Three protons and three neutrons in the 0d5/2 shell with a Gaussian force: bounds on the lowest I = 6, T = 0 level

Three protons and three neutrons occupy one j = 5/2 orbit, a finite basis of 12 states, as in the simplest model of ²²Na on a ¹⁶O core. In MeV,
H = −2 n₀ − 0.75 n₁ − 0.54 n₂ − 1.46 n₃ + 0.3 n₄ − 3.47 n₅,
where n_J counts the pairs of angular momentum J = 0, …, 5 (isospin 1 for even J, 0 for odd). The pair energies come, scaled and rounded, from an attraction ∝ exp(−r²/μ²) in even partial waves, and a repulsion half as strong in odd ones, with μ = 1.5 in units of the oscillator length. Bound E, the lowest of the two levels with total spin I = 6 and isospin T = 0.

Bounds are rounded outwards (lower ones down, upper ones up). Gaps and percentages come from the printed numbers.

⟨H⟩ depends only on the mean n_J ≥ 0, so minimizing it under any conditions that every state obeys bounds E from below. There are 6·5/2 = 15 pairs, so E ≥ 15·(−3.47) = −52.05. Written as a sum over pairs, T² fixes Y = n₀ + n₂ + n₄ at T(T + 1)/2 + 3·6·4/8 = 9. Likewise I² fixes X = 2 n₁ + 6 n₂ + 12 n₃ + 20 n₄ + 30 n₅ at I(I + 1) + 6·4·j(j + 1) = 42 + 210 = 252. These sum rules give −30.54, at n₀ = 27/5, n₄ = 18/5 and n₅ = 6.

The square of the rank-k multipole operator (k = 2, …, 5) can't be negative. Recoupled into pairs, it is G_k = 6 + 2 Σ R_k(J) n_J ≥ 0, with R_k(J) = −6(−1)^J{5/2 5/2 J; 5/2 5/2 k} (a 6j symbol). The isovector one (k ≥ 1) is G′_k = 18 + 2 (Σ_(J even) − 3 Σ_(J odd)) R_k(J) n_J ≥ 0. The SO(5) quasi-spin Casimir gives n₀ = [(6 − v)(12 − v)/4 + t(t + 1)]/6 at seniority v and reduced isospin t. State counting allows (v, t) = (4, 1) and (6, 0), with n₀ = 1 and 0, so n₀ ≤ 1.

Of these 10 inequalities the minimum violates five. Each step imposes the violated one that raises the bound most. Only the closest runners-up are named, and bounds come from the unrounded minima.
1. G′₁ = 18 − (70 n₀ − 186 n₁ + 46 n₂ − 66 n₃ − 10 n₄ + 150 n₅)/35 is −17.5 there. Imposing G′₁ ≥ 0 gives E ≥ −22.43, at n₀ = 279/80, n₁ ≈ 1.37, n₄ = 441/80 and n₅ ≈ 4.63. In its place, G₅ (which was −4.9) would give −25.10, n₀ ≤ 1 would give −25.70 and G₃ (which was −6.6) would give −28.50.
2. Imposing n₀ ≤ 1 gives E ≥ −19.69, at n₀ = 1, n₁ ≈ 1.37, n₂ = 199/56, n₄ = 249/56 and n₅ ≈ 4.63. In its place, G₃ (which was −5.7) would give −20.82.
Now all 10 hold. The linear program's multipliers give a certificate, in which no term after the first is negative in this sector. Using Σ n_J = 15,
H = −5513/280 + (183/700) n₃ + (11/32) G′₁ + (11/10) (1 − n₀) + (421/175) (Y − 9) + (29/1400) (X − 252) ≥ −5513/280.
Leaving out one group at a time, the linear program falls to −25.06 without the G′_k and to −20.82 without seniority, and can spare the even-rank G_k or the odd-rank G_k.

Trial states in this sector bound E from above. The best I = 6, T = 0 vector in 10 determinants (20 ms), with n_J ≈ 0, 0.43, 4.18, 2.08, 4.82, 3.49, gives E ≤ −16.27. (A state of greatest G₂ does as well, to two decimals.) The best vector's excess of 3.42 MeV over −19.69 comes from the certificate's terms (multiplier times value in the unrounded state), led by (11/32)·5.14 for G′₁ (52%), (11/10)·1.00 for (1 − n₀) (32%) and (183/700)·2.08 for n₃ (16%).

For O of the form a†a†a† (T1) or a†a†a (T2), the three-body terms of O†O + OO† ≥ 0 cancel, which leaves 25 matrix conditions on the n_J, of size ≤ 6. Step 2 violates eleven, above all T2 at rank 3/2 and isospin 3/2. That one implies 54 n₀ + 10 n₁ + 22 n₂ + 139 n₃ + 38 n₄ − 117 n₅ ≥ 0, where step 2 has −227, and this cut alone gives −19.35. With all 25, a minimum (uncertified) has n_J ≈ 1.00, 0.67, 3.09, 1.45, 4.91, 3.89.
conditions | E ≥ | gap | time
sum rules | −30.54 | 379% | <1 ms
linear program | −19.69 | 91% | 1 ms
+ T1 | −19.50 | 86% | 20 ms
+ T2 | −18.30 | 54% | 40 ms
Gaps to the upper bound are shares of the 3.77 MeV spread of the pair energies. So −18.30 ≤ E ≤ −16.27 MeV, with the lower bound from the T2 row, whose own certificate isn't printed.

For 6 nucleons and I = 6, each isospin has its own value of Y, and so its own two lower bounds and upper bound:
T | levels | linear program | + T1, T2 | E ≤
0 | 2 | −19.69 | −18.30 | −16.27
1 | 3 | −16.92 | −15.94 | −14.90
This proves that T = 0 lies lowest, by at least 0.33 MeV.